Bounds on the strength of the ¹A₁ → ¹B₁ line of HSiP

HSiP is linear, in the order H–Si–P along z. It has Si–H = 1.49 Å and Si–P = 1.96 Å. Ĥ is the Coulomb Hamiltonian of 10 electrons (20 more are frozen) in 9 orbitals: 7σ² 8σ² 9σ² 3π⁴ of Hartree–Fock (RHF) in cc-pVDZ, and the 4 virtual combinations closest to the STO-3G space. Its rounded integrals define a finite-basis problem, not the continuum one. Energies are in mEh, with totals counted from E(RHF) = −630.169 Eh. The Fock levels are 7σ −810 (58% on P), 8σ −639, 9σ −423 (65% on P), 3π −321 (59% on P), 4π 162 (59% on Si), 10σ 203 (39% on Si) and 11σ 670 (55% on Si). Percentages are uncertified weights of orbitals on atoms and, below, of vectors in excitations i → a of the RHF determinant (only the largest are listed). The active orbitals are then relaxed to minimize the mean energy of the two states below (CASSCF), and keep their names.

ψ₀ is the lowest of 1436 ¹A₁ states and ψ₁ the lowest of 1308 ¹B₁ states (in C₂v), ω above it. In the full point group, either may be one component of a degenerate level. Bound T = |⟨ψ₁|Σx|ψ₀⟩|, with the sum over electrons, in bohr, and this component's oscillator strength f = ⅔ωT² (ω in Eh), given sharp floors under the next level of each symmetry. The trial pairs φ₀, φ₁ start from the determinant with RHF's occupations and its best combination of single excitations (rank 0/1), and are improved by configuration interaction up to the given excitation ranks. Bounds are rounded outwards. Widths are taken from the printed bounds; other table entries, intermediate steps and diagnostics use unrounded values.

As an exception, the bounds on f come from the printed ones on T and ω. The sines s₀ and s₁ and the margin e are rounded up.

ψ₁ is 83% 3π → 10σ and 5.7% 3π² → 4π 10σ. The second levels, rounded down and proved by untimed Cholesky factorizations, are β = 92 for ¹A₁ (92% 3π → 4π) and 159 for ¹B₁ (83% 9σ → 4π). Filling the highest eigenvalues of x in these orbitals, 1.4, 1.22, 0, 0 and 0, with 10 electrons gives ‖Σx‖ ≤ 5.3.

A trial state with mean energy E and spread σ is within an angle tan θ ≤ σ/(β − E) of its target; call the resulting sines s₀ and s₁. Let t = |⟨φ₁|Σx|φ₀⟩|, and let Δ_j = √(‖Σx φ_j‖² − t²) be the size of whatever else the operator makes of φ_j. Splitting each ψ along and across its φ, Cauchy–Schwarz puts T within e = s₁Δ₀ + s₀Δ₁ + s₀s₁‖Σx‖ of t cos θ₀ cos θ₁.

At rank 5/6, tan θ₀ ≤ 20.62/(92 + 97.90) and tan θ₁ ≤ 2.989/(159 − 76.76), so s₀ = 0.108 and s₁ = 0.0364. There t = 0.5840, Δ₀ = 1.60 (46% 8σ → 4π and 28% 9σ → 4π) and Δ₁ = 1.91 (28% 8σ 3π → 4π 10σ and 26% 7σ → 10σ). So e = 0.0364×1.60 + 0.108×1.91 + 0.108×0.0364×5.3 ≈ 0.286, and T lies between 0.9935×0.5840 − e and 0.5840 + e, in [0.29, 0.87]. Temple's corrections σ²/(β − E) are 2.24 and 0.109, which put ω in [174.5, 177.0] about E₁ − E₀ = 174.67.
trial pair | dimensions | ms | t | Δ₀ | Δ₁ | s₀ | s₁ | T | ω | f
rank 0/1 | 1/5 | 0.3 | 0.6069 | 1.71 | 2.18 | no bound, as E > β | – | – | – | –
rank 2/3 | 78/265 | 4 | 0.5875 | 1.62 | 1.94 | 0.563 | 0.810 | [0, 5.5] | [33, 257] | [0, 5.2]
rank 3/4 | 298/678 | 29 | 0.5816 | 1.61 | 1.91 | 0.514 | 0.507 | [0, 3.8] | [139, 233] | [0, 2.3]
rank 4/5 | 751/1077 | 140 | 0.5831 | 1.60 | 1.91 | 0.171 | 0.183 | [0, 1.4] | [171.6, 180.2] | [0, 0.24]
rank 5/6 | 1163/1265 | 300 | 0.5840 | 1.60 | 1.91 | 0.108 | 0.0364 | [0.29, 0.87] | [174.5, 177.0] | [0.009, 0.090]
rank 6/7 | 1380/1305 | 520 | 0.5840 | 1.60 | 1.91 | 0.0158 | 0.00335 | [0.548, 0.620] | [174.866, 174.915] | [0.0350, 0.0449]

At rank 6/7, 84% of e comes from the lower state's angle alone; the upper state is 82 below its β, and the lower one 190. T's interval, of first order in the errors, is 12% of its middle wide, while ω's, of second order, is 0.028%. This space has no diffuse or outer correlating orbitals, so the real line can lie far from the model's. The starting pair gives f = 0.0418, inside the enclosure.

Varying Si–P, with new orbitals, rank 6/7 gives:
Si–P | upper state | s₀ | s₁ | T | ω
1.70 Å | 86% 3π → 10σ | 0.00732 | 0.00299 | [0.667, 0.707] | [221.412, 221.427]
1.96 Å | 83% 3π → 10σ | 0.0158 | 0.00335 | [0.548, 0.620] | [174.866, 174.915]
2.30 Å | 77% 3π → 10σ | 0.0421 | 0.00607 | [0.33, 0.53] | [124.71, 124.96]
2.60 Å | 68% 3π → 10σ and 11% 3π³ → 4π² 10σ | 0.101 | 0.0175 | [0.06, 0.54] | [91.2, 92.4]
3.10 Å | 46% 3π → 10σ and 27% 3π² → 4π 10σ | 0.336 | 0.0513 | [0, 0.95] | [53.4, 60.2]

So T falls at each step up to 2.30 Å. The energy ω falls at each step from 1.70 Å to 3.10 Å.